A Delsarte–Yudin test of the axes through a Reed–Solomon code of length 5 and dimension 4 over GF(4) as a ground state of 1/(r² + 1)² on ℝP¹⁴

N = 256 undirected axes in ℝ¹⁵ act as classical particles. Two at an angle θ have the distance r = sin θ. The energy E sums 1/(r² + 1)² over all 32640 pairs, and E₀ is its minimum. The candidate is the axes through the values of all polynomials of degree below 4 over GF(4) at 4 fixed points, followed by the coefficient of degree 3, with each symbol replaced by a vertex of a regular tetrahedron centred at 0 and the whole vector normalized.

Bounds are rounded outwards (lower ones down, upper ones up). Unlike other decimals, differences from a bound (also as percentages) use its printed value.

Words that differ in w places have the inner product 1 − (4/15)w. Any 4 symbols determine a word, so inclusion–exclusion counts its partners as 30 at w = 2, 60 at w = 3, 105 at w = 4, 60 at w = 5. For axes these inner products are squared.

With t = cos²θ, a pair has f(t) = 1/(2 − t)². The zonal polynomials of ℝP¹⁴ are P₁ = (15t − 1)/14, P₂ = (323t² − 102t + 3)/224, P₃ = (3059t³ − 1995t² + 285t − 5)/1344, … Decimals are calculated from unrounded values, and then rounded.
t | partners n | f | P₁ | P₂ | P₃
1/225 | 105 | 50625/201601 | −1/15 | 577/50625 | −0.0028069
1/25 | 60 | 625/2401 | −1/35 | −11/4375 | 277/109375
1/9 | 60 | 81/289 | 1/21 | −11/567 | 71/15309
49/225 | 30 | 50625/160801 | 17/105 | −6161/354375 | −0.0044311
So E/N = ½ Σ n f = 34.12353. The candidate's structure factors S_k = 1 + Σ n P_k are S₁ = 0, S₂ = 1216/3375, S₃ = 1.0026, so it's a 1-design. Any configuration's S_k are sums of squares, and for h = Σ c_k P_k,
2E/N = 256c₀ − h(1) + Σ n (f − h) + Σ_(k≥1) c_k S_k.
A bound needs h ≤ f and c₁, c₂, … ≥ 0.

Interpolating f at its own 1/225, 1/225, 1/25, 1/25, 1/9, 1/9, 49/225, 49/225 gives Newton coefficients 50625/201601, 0.2516741, 0.1937724, 0.1322141, 0.08831663, 0.05645518, 0.03744482, 0.02424658, and h = 0.2693657 + 0.3063497 P₁ + 0.21611 P₂ + 0.1175876 P₃ + 0.05267774 P₄ + 0.01905864 P₅ + 0.004932601 P₆ + 0.0006634934 P₇. It proves E₀/N ≥ 33.9854, and misses the candidate by (c₂S₂ + c₃S₃ + c₄S₄ + c₅S₅ + c₆S₆ + c₇S₇)/2 ≈ 0.138.

In an ideal 2-design, the 255 partners would have Σt = 241/15, Σt² = 171/85. Radau quadrature puts them at 0 and the root of 4097t − 513, that is at 0, 0.1252, with weights 126.69, 128.31. Let h touch f nearby. The divided differences of f at 0, 1/7, 1/7 are
order 0: 1/4, 49/169, 49/169
order 1: 189/676, 686/2197
order 2: 2009/8788
Newton's products expand as
t = 1/15 + (14/15) P₁
t(t − 1/7) = 4/1785 + (46/285) P₁ + (224/323) P₂
So h = 150788/560235 + (186494/626145) P₁ + (112504/709631) P₂. The slack f − h = (49/8788)t(t − 1/7)²(108 − 41t)/(2 − t)² is nonnegative on [0, 1). Hence E₀/N ≥ (256c₀ − h(1))/2 = (256 × 150788/560235 − 1594/2197)/2, and
34.0886 ≤ E₀/N ≤ 34.1236.

These bounds differ by 0.0350, which is 16% of the 0.221 saved over random positions. Of the slack, 1.9% comes from t = 1/225, 5.6% from t = 1/25, 1.6% from t = 1/9, 9.1% from t = 49/225 and 81.8% from S₂. The candidate is not a ground state: numerical descent reaches a verified E/N ≤ 34.0929, which is below the candidate's E/N by 0.0306, or 87% of the gap. So 34.0886 ≤ E₀/N ≤ 34.0929.

Lower degrees give 33.98 (degree 1, contacts at 0.063).